A moment hierarchy for spins 1/2 on a truncated icosahedron

All 60 sites have spin s = 1/2. H = Σ J Sᵢ·Sⱼ over 90 bonds:
J = 2 on the path 10–11–…–14, the path 26–27–…–30, 1–2, 1–9, 2–7, 3–4, 3–18, 4–20, 5–6, 5–23, 6–25, 7–8, 8–9, 10–14, 15–16, 15–41, 16–17, 17–40, 18–19, 19–20, 21–22, 21–36, 22–34, 23–24, 24–25, 26–30, 31–32, 31–49, 32–33, 33–50, 34–35, 35–36, 37–38, 37–54, 38–39, 39–55, 40–41, 42–43, 42–56, 43–44, 44–57, 45–46, 45–60, 46–47, 47–48, 48–60, 49–50, 51–52, 51–59, 52–53, 53–58, 54–55, 56–57, 58–59
J = 1 on 1–16, 2–3, 4–5, 6–7, 8–27, 9–10, 11–28, 12–46, 13–43, 14–15, 17–18, 19–38, 20–21, 22–23, 24–32, 25–26, 29–47, 30–31, 33–34, 35–52, 36–37, 39–40, 41–42, 44–45, 48–49, 50–51, 53–54, 55–56, 57–58, 59–60
It has 1.2×10¹⁸ states and 120 site symmetries. Enclose its ground-state energy E₀.

Bounds are rounded outwards (lower ones down, upper ones up), and μ is rounded up. Gaps and percentages come from the printed bounds.

Luttinger–Tisza. The matrix J has det(x − J) = (x + 3)⁵(x − 1)⁵(x − 5)(x² + 2x − 9)⁴(x² + 2x − 5)⁴(x² + 4x − 1)³(x³ − 3x² − 9x + 19)⁵(x⁴ − 6x³ − 4x² + 54x − 29)³. Its lowest eigenvalue is about −4.2361 (3-fold), so J + μ ⪰ 0 for μ = 4.237. Then H + ½Σ μSᵢ² is a sum of squares, and E₀ ≥ −½Σ μ s(s+1) = −½(60×4.237×0.75) ≥ −95.333. With s² instead, unentangled states have ⟨H⟩ ≥ −31.778.

Or split H into solvable pieces and their symmetry images, and add up the minima. S(A) sums the spins on the sites A:
  0.5 S₁·S(2,9,16) ≥ −0.5×(1/2)×(3/2 + 1) = −0.625 [60 images]
  0.5 S₁·S(2,9) ≥ −0.5×(1/2)×(1 + 1) = −0.5 [60 images]
Pairs in several pieces get their full J: 4×0.5 = 2 on 1–2; 2×0.5 = 1 on 1–16 (and pairs equivalent by symmetry). So E₀ ≥ −60×0.625 − 60×0.5 = −67.5. Luttinger–Tisza's optimum would make 0.5 S₁·S(2,9,16) ≈ −0.98, below its minimum.

Singlets on 1–9, 2–7, 3–18, 4–20, 5–6, 8–27, 10–11, 12–13, 14–15, 16–17, 19–38, 21–36, 22–23, 24–25, 26–30, 28–29, 31–49, 32–33, 34–35, 37–54, 39–55, 40–41, 42–43, 44–45, 46–47, 48–60, 50–51, 52–53, 56–57, 58–59 give E₀ ≤ −24×1.5 − 6×0.75 = −40.5.

Matrix-product states of spin 0 keeping 10, 30, 100 and 300 multiplets (150 s) certify E₀ ≤ −48.887, −49.809, −50.420 and −50.689. From below, minimize ⟨H⟩ over moments that obey ⟨O†O⟩ ≥ 0 for O in a growing span of operators, and two commutator conditions that any ground state meets. Quadratics are Sᵢ·Sⱼ, Sᵢ×Sⱼ and the symmetric traceless tensors SᵢᵃSⱼᵇ. Gaps are relative to the best trial energy, −50.689:
  the identity and the 60 spins, which is Luttinger–Tisza with the best μ (23 moments, <0.1 s): E₀ ≥ −95.312, gap 88%
  + quadratics on the 90 bonds (158 moments, 0.2 s): E₀ ≥ −59.475, gap 17%
  + quadratics on 270 pairs within distance 2 (957 moments, 6 s): E₀ ≥ −55.303, gap 9.1%
  + ⟨[H, Sᵢ·Sⱼ×Sₖ]⟩ = 0 on connected sites (957 moments, 5 s): E₀ ≥ −55.180, gap 8.9%
  + ⟨[O†, [H, O]]⟩ ≥ 0 on bonds (957 moments, 5 s): E₀ ≥ −54.639, gap 7.8%
  + Sᵢ(Sⱼ·Sₖ) and Sᵢ·Sⱼ×Sₖ on connected sites (3095 moments, 41 s): E₀ ≥ −52.554, gap 3.7%
So −0.8759 ≤ E₀/60 ≤ −0.8448. Entanglement gains at least −31.778 + 50.689 = 18.911, and the enclosure's width, 1.865, is 9.9% of that.

The quadratics gain 40.009 in reaching −55.303. That bound falls to −56.162 (2% of the gain lost) without Sᵢ·Sⱼ, falls to −57.507 (6% of the gain lost) without Sᵢ×Sⱼ and falls to −55.398 (under 1% of the gain lost) without the tensors.

Uncertified mean ⟨Sᵢ·Sⱼ⟩ in the last relaxation (trial state in brackets), for 870 of the 1770 pairs:
  distance 1: −0.360 (−0.351) on 60 pairs like 1–2, −0.311 (−0.284) on 30 pairs like 1–16
  distance 2: 0.146 (0.129) on 120 pairs like 1–3, 0.071 (0.070) on 60 pairs like 1–7
  distance 3: −0.087 (−0.065) on 60 pairs like 1–4, −0.066 (−0.053) on 120 pairs like 1–6, −0.140 (−0.122) on 60 pairs like 1–14
  distance 4: 0.085 (0.053) on 120 pairs like 1–5
  distance 5: −0.004 (−0.004) on 120 pairs like 1–21
  distance 6: 0.070 (0.025) on 120 pairs like 1–22
The pieces' gap of 33% arises as the trial state's unrounded correlations give 0.5 S₁·S(2,9,16) ≈ −0.49 against −0.625 and 0.5 S₁·S(2,9) ≈ −0.35 against −0.5.

With ⟨H⟩ at most the trial energy, quadratics and commutators certify that in any ground state ⟨Sᵢ·Sⱼ⟩, averaged over the 30 pairs like 1–16, is in [−0.429, −0.13], out of [−0.75, 0.25]. Likewise S(S+1) ≤ 81.1, so the total spin is at most 8.